Moment hierarchy for the transverse-field Ising ferromagnet on a bond-depleted triangular lattice, J = (−1, −1, −0.5), h = 2

Spins 1/2 with Pauli matrices X, Y, Z sit on an infinite triangular lattice with 4/9 of its bonds removed. Its 2D cell has three sites (A1, A2, B), and A2(−1,1) is A2 shifted by (−1,1) cells. Each cell's five bonds form three symmetry classes:
class 1, J₁ = −1: A1–A2, A1–A2(−1,1) (making chains)
class 2, J₂ = −1: A1–B(0,1), A2–B (making three-site paths)
class 3, J₃ = −0.5: A1–A2(−1,0) (making dimers)
H = Σ J ZᵢZⱼ − h Σ Xᵢ counts each bond once, with h = 2. Bound the ground-state energy per site, e.

Bounds and proved ranges are rounded outwards (lower ends down, upper ends up). Gaps and percentages come from the printed numbers.

Let z₁, z₂, z₃ be the means of ⟨ZZ⟩ over each class and x(A), x(B) those of ⟨X⟩ over each letter's sites. Then e = −(2/3)z₁ − (2/3)z₂ − (1/6)z₃ − (4/3)x(A) − (2/3)x(B). Squares give a first bound. Products are symmetrized, so that anticommuting strings cancel, and a string outside H is bounded by ±1.
Call A1 site 0 and A2, A2(−1,1), B(0,1), A2(−1,0) sites 1 to 4, with T₁ = Z₀Z₁+Z₀Z₂, T₂ = Z₀Z₃, T₃ = Z₀Z₄ and T₄ = X₀. For V = −1.25 + 0.25 T₁ + 0.13 T₂ + 0.12 T₃ + T₄,
  0 ≤ V² = 1.5625 − 0.625 T₁ − 0.325 T₂ − 0.3 T₃ − 2.5 T₄ + 0.0625 T₁² + 0.065 T₁T₂ + 0.06 T₁T₃ + 0.5 T₁T₄ + 0.0169 T₂² + 0.0312 T₂T₃ + 0.26 T₂T₄ + 0.0144 T₃² + 0.24 T₃T₄ + T₄².
On average T₁ = 2z₁, T₂ = z₂, T₃ = z₃, T₄ = x(A), T₁² ≤ 4, T₁T₂ ≤ 2, T₁T₃ ≤ 2, T₁T₄ = 0, T₂² = 1, T₂T₃ ≤ 1, T₂T₄ = 0, T₃² = 1, T₃T₄ = 0 and T₄² = 1, so −1.25 z₁ − 0.325 z₂ − 0.3 z₃ − 2.5 x(A) ≥ −3.125.
Call B site 0 and A2, A1(0,−1) sites 1 to 2, with T₁ = Z₀Z₁+Z₀Z₂ and T₂ = X₀. For V = −1.25 + 0.37 T₁ + T₂,
  0 ≤ V² = 1.5625 − 0.925 T₁ − 2.5 T₂ + 0.1369 T₁² + 0.74 T₁T₂ + T₂².
On average T₁ = 2z₂, T₂ = x(B), T₁² ≤ 4, T₁T₂ = 0 and T₂² = 1, so −1.85 z₂ − 2.5 x(B) ≥ −3.1101.
Multiplying by 8/15 and 4/15 and adding gives e ≥ −2.49603 + R, with the remainder R = −0.00667 z₃ (rounded away from zero). Since z₃ ≤ 1, R ≥ −0.00667. So e ≥ −2.5027.

Any state bounds e from above. These repeat a unit along the given cell vectors, perhaps with commuting or disjoint gates on top, so that interval arithmetic can evaluate them on the infinite lattice.
optimized unit | repeated by | e ≤
three unentangled spins | (1,0) (0,1) | −2.1871
three spins with 5 commuting gates exp(−iθSᶻSᶻ), one a bond, in local axes | (1,0) (0,1) | −2.2177
one 15-site cluster | (2,−1) (1,−3) | −2.2127
one 12-site cluster joined by one 4-site, one 3-site and one 2-site gate | (2,0) (0,2) | −2.2207

The matrix ⟨P†Q⟩ over any list of operators is positive semidefinite in every state. A ground state averaged over symmetries keeps its energy, so entries can be equated under translations and 4 point operations, and many vanish or coincide by spin symmetries and time reversal. Optimizing over the remaining entries, or moments, is a semidefinite program, whose dual certificate is verified in interval arithmetic. Lists are centred on A1 and B, with 1 included, and reach is the sum of an operator's sites' distances from the centre, in bonds. For example, with A1, A2, B(0,1), A2(−1,0) as sites 0 to 3, the matrix's real part includes
P \ Q | Z₀ | Z₁ | Z₂ | Z₃ | iY₀
Z₀ | 1 | z₁ | z₂ | z₃ | x(A)
Z₁ | z₁ | 1 | ⟨Z₁Z₂⟩ | ⟨Z₁Z₃⟩ | 0
Z₂ | z₂ | ⟨Z₁Z₂⟩ | 1 | ⟨Z₂Z₃⟩ | 0
Z₃ | z₃ | ⟨Z₁Z₃⟩ | ⟨Z₂Z₃⟩ | 1 | 0
iY₀ | x(A) | 0 | 0 | 0 | 1

rung | operators added (how many at each centre) | moments | e ≥ | relative gap to −2.2207 | uncertified z₁, z₂, z₃, x(A), x(B) | seconds
1 | X, Y, Z to reach 1 (15+9); H's own bond strings to reach 1 (4+2) | 34 | −2.3275 | 4.8% | 0.56, 0.51, 0.54, 0.73, 0.83 | <0.1
2 | X, Y, Z to reach 2 (45+27); H's own bond strings to reach 3 (14+8) | 158 | −2.2692 | 2.2% | 0.57, 0.48, 0.52, 0.70, 0.82 | <0.1
3 | other Pauli strings on bonds to reach 1 (32+16) | 311 | −2.2484 | 1.2% | 0.53, 0.45, 0.49, 0.72, 0.83 | 0.1
4 | products of spins two steps apart to reach 2 (144+63) | 1204 | −2.2406 | 0.90% | 0.52, 0.44, 0.47, 0.72, 0.84 | 1
5 | three-spin products to reach 2 (162+27) | 1353 | −2.2387 | 0.81% | 0.51, 0.44, 0.47, 0.73, 0.84 | 3
6 | X, Y, Z to reach 3 (87+69); H's own bond strings to reach 6 (38+28) | 3955 | −2.2330 | 0.55% | 0.52, 0.44, 0.48, 0.71, 0.83 | 21
Three-spin products live on connected triples.

Starting from rung 5's −2.2387, each group of operators is either dropped or extended by one shell, and the extensions' gains were used to choose rung 6:
operators | e ≥ if dropped | next reach (how many) | moments | e ≥ if extended
X, Y, Z | −2.2390 | 3 (87+69) | 2938 | −2.2331
H's own bond strings | −2.2395 | 4 (18+10) | 1490 | −2.2386
other Pauli strings on bonds | −2.2392 | not run | – | –
products of spins two steps apart | −2.2424 | 3 (216+99) | 2824 | −2.2377
three-spin products | −2.2406 | not run | – | –
Dropping products of spins two steps apart costs most, 0.0037 or 21% of that rung's gap. Of the extensions that were run, that of X, Y, Z gains most, 0.0056 or 31% of that rung's gap. Adding other Pauli strings on bonds gained 0.0208 at first, but only 0.0005 of that is lost by dropping them now.

Rung 6 raises the −2.5027 worked out above to −2.2330, with a separate certificate that isn't printed. So −2.2330 ≤ e ≤ −2.2207, which is 0.0336 to 0.0459 below the unentangled state's −2.1871. Quantum Monte Carlo on 972 sites at temperature 1/10 gives an uncertified −2.2225 ± 0.0005. Minimizing and maximizing a mean under rung 5 and e ≤ −2.2207 bounds it too.
symmetry-averaged mean | rung 6, uncertified | best trial state | proved range
z₁ | 0.523 | 0.546 | 0.320 to 0.681
z₂ | 0.445 | 0.458 | 0.271 to 0.592
z₃ | 0.480 | 0.504 | not run
x(A) | 0.714 | 0.688 | not run
x(B) | 0.835 | 0.825 | 0.705 to 0.938
ZZ on A1–B (2 steps) | 0.366 | not run | 0.159 to 0.543
ZZ on A1–A1(1,0) (2 steps) | 0.458 | not run | 0.199 to 0.655
ZZ on A1–A2(0,−1) (3 steps) | 0.455 | not run | 0.154 to 0.672
ZZ on A1–B(1,0) (3 steps) | 0.347 | not run | not run
ZZ on A1–B(0,−1) (4 steps) | 0.352 | not run | not run

At other values of h, rung 5 and a state with commuting gates, its repeating unit and angles chosen afresh for each row, give these bounds, beside some of the rung's uncertified means:
h | e ≥ | e ≤ | relative gap | x(A) | x(B) | ZZ on A1–B
0.5 | −1.5447 | −1.5446 | 0.0065% | 0.14 | 0.25 | 0.96
1 | −1.6794 | −1.6786 | 0.048% | 0.30 | 0.47 | 0.84
1.5 | −1.9082 | −1.9023 | 0.31% | 0.50 | 0.67 | 0.63
2.5 | −2.6610 | −2.6330 | 1.1% | 0.89 | 0.94 | 0.14
3 | −3.1261 | −3.1128 | 0.43% | 0.94 | 0.97 | 0.07
4 | −4.0910 | −4.0862 | 0.12% | 0.97 | 0.98 | 0.03